Replacing the long-range repulsion in a C₁₂H₁₂ non-Kekulé diradical with one hexagon by a short-range lower bound

The molecule is C₁₂H₁₂, with the SMILES [CH2]C1=CC(=C)C(=CC=C)C([CH2])=C1. Its 12 carbons, numbered in that order, have one π orbital each, and the 12 bonds are 1–2–3–4–5, 6–7–8–9, 10–11, 2–12, 4–6, 6–10 and 10–12. The Hamiltonian is H = −t Σ hᵢⱼ + U Σ nᵢ↑nᵢ↓ + Σ Vᵢⱼ(nᵢ − 1)(nⱼ − 1), where hᵢⱼ = Σσ (c†ᵢσ cⱼσ + h.c.) hops along a bond. Here t = 2.4 eV and U = 11.26 eV. The geometry is idealized as flat, with bonds of 1.4 Å, regular rings, radial bonds from the rings and 120° angles in the chains; 10–6–7–8 and 6–7–8–9 are trans. The last sum has each pair of atoms once. At r Å apart, Vᵢⱼ is Ohno's form U/√(1 + (Ur/14.4)²) rounded to 0.01 eV, which at the shortest distances gives 7.59 eV at 1.40 Å, 5.25 eV at 2.425 Å and 4.68 eV at 2.80 Å.

E₀ is the lowest energy of this finite Pariser–Parr–Pople model with 12 π electrons. How much of the repulsion can a short-range model keep, while staying below it as an operator?

Bounds are rounded outwards (lower ones down, upper ones up), and the uniform repulsion W is rounded down. Errors come from the printed numbers.

Up to one-body terms the repulsion is ½Σᵢⱼ Vᵢⱼnᵢnⱼ, with Vᵢᵢ = U. Some of its rows are:
atom 1: 11.26, 7.59, 5.25, 3.67, 2.87, 3.28, 2.51, 2.20, 1.82, 3.67, 2.87, 5.25
atom 2: 7.59, 11.26, 7.59, 5.25, 3.67, 4.68, 3.28, 2.77, 2.20, 5.25, 3.67, 7.59
atom 3: 5.25, 7.59, 11.26, 7.59, 5.25, 5.25, 3.67, 3.28, 2.51, 4.68, 3.28, 5.25
atom 4: 3.67, 5.25, 7.59, 11.26, 7.59, 7.59, 5.25, 4.68, 3.28, 5.25, 3.67, 4.68
atom 5: 2.87, 3.67, 5.25, 7.59, 11.26, 5.25, 4.68, 5.25, 3.67, 3.67, 2.87, 3.28
atom 6: 3.28, 4.68, 5.25, 7.59, 5.25, 11.26, 7.59, 5.25, 3.67, 7.59, 5.25, 5.25

Put xᵢ = nᵢ − 1, so that Σxᵢ = 0; all eigenvalues below are on such neutral vectors. If V − W is positive semidefinite on them, dropping ½x·(V − W)x can only lower the energy. This is Onsager's argument, and it leaves the repulsion W and a one-body potential. The simpler model's ground state, tried in the full H, also gives an upper bound. A uniform on-site W can be as large as V's least eigenvalue, 1.646 eV, whose charge pattern is (0.05, −0.30, 0.28, −0.43, 0.10, 0.53, −0.25, 0.09, −0.04, −0.43, 0.12, 0.28). With W = 1.64 eV, the dropped term's mean in H's numerical ground state is spread over V's eigenvectors as follows.

eigenvalue v | ⟨x²⟩ along it | ½(v − 1.64)⟨x²⟩
1.646 | 0.6872 | 0.002
2.276 | 0.5862 | 0.186
2.495 | 0.5670 | 0.242
2.677 | 0.5481 | 0.284
4.008 | 0.4583 | 0.543
4.997 | 0.3128 | 0.525
5.634 | 0.2816 | 0.562
6.453 | 0.2197 | 0.529
10.989 | 0.1316 | 0.615
13.123 | 0.0908 | 0.521
18.699 | 0.0620 | 0.529

A small semidefinite program then chooses, for each of three ranges, a W that is positive semidefinite on neutral vectors and makes that mean nearly least, and V − W ⪰ 0 is checked exactly after rounding. The longest-ranged W is not shown. The table has each entry where some W isn't 0.

atom or pair | V | W on-site | W up to one bond
1 | 11.26 | 5.51 | 5.58
2 | 11.26 | 0.53 | 4.33
3 | 11.26 | 3.23 | 3.95
4 | 11.26 | 0.56 | 4.50
5 | 11.26 | 5.09 | 5.50
6 | 11.26 | 1.49 | 3.86
7 | 11.26 | 2.46 | 3.66
8 | 11.26 | 0.94 | 3.37
9 | 11.26 | 5.04 | 6.33
10 | 11.26 | 0.03 | 4.11
11 | 11.26 | 5.14 | 5.61
12 | 11.26 | 3.60 | 3.87
1–2 | 7.59 | 0 | 1.85
2–3 | 7.59 | 0 | 1.30
2–12 | 7.59 | 0 | 1.11
3–4 | 7.59 | 0 | 1.25
4–5 | 7.59 | 0 | 2.03
4–6 | 7.59 | 0 | 1.21
6–7 | 7.59 | 0 | 1.09
6–10 | 7.59 | 0 | 1.11
7–8 | 7.59 | 0 | 0.82
8–9 | 7.59 | 0 | 1.58
10–11 | 7.59 | 0 | 1.62
10–12 | 7.59 | 0 | 1.09

Each interacting model's energy is certified by Barta's inequality in Lieb's cone of spin-reflection-positive states, in about 5.4 s. The best determinant found, with Sᶻ = 1, gives −22.965 eV, which is 1.274 eV above the last row's upper bound. Errors are measured from that bound, as shares of this correlation energy.

W | largest eigenvalue of V − W | dropped term's mean in H's state | Σ⟨nᵢ↑nᵢ↓⟩ in the simpler model | E₀ ≥ | E₀ ≤ | lower bound's error
none (Hartree) | 18.70 | 7.774 | degenerate | −34.027 | – | 768%
uniform on-site | 17.06 | 4.538 | 2.47 | −29.708 | −22.991 | 429%
on-site | 16.04 | 3.015 | 2.21 | −27.779 | −23.555 | 278%
up to one bond | 12.18 | 1.566 | 2.13 | −25.962 | −24.049 | 135%
up to two bonds | 7.65 | 0.848 | 2.06 | −25.139 | −24.180 | 71%
all of V | 0.00 | 0.000 | 1.97 | −24.240 | −24.239 | –

Cutting V off in the fluctuations x, while keeping the one-body potential, isn't safe. Taking U alone or U and the bonds' Vᵢⱼ as W leaves least eigenvalues of −9.61 and −11.61 eV in V − W, and gives energies of about −14.108 and −29.681 eV, the first of which is above E₀.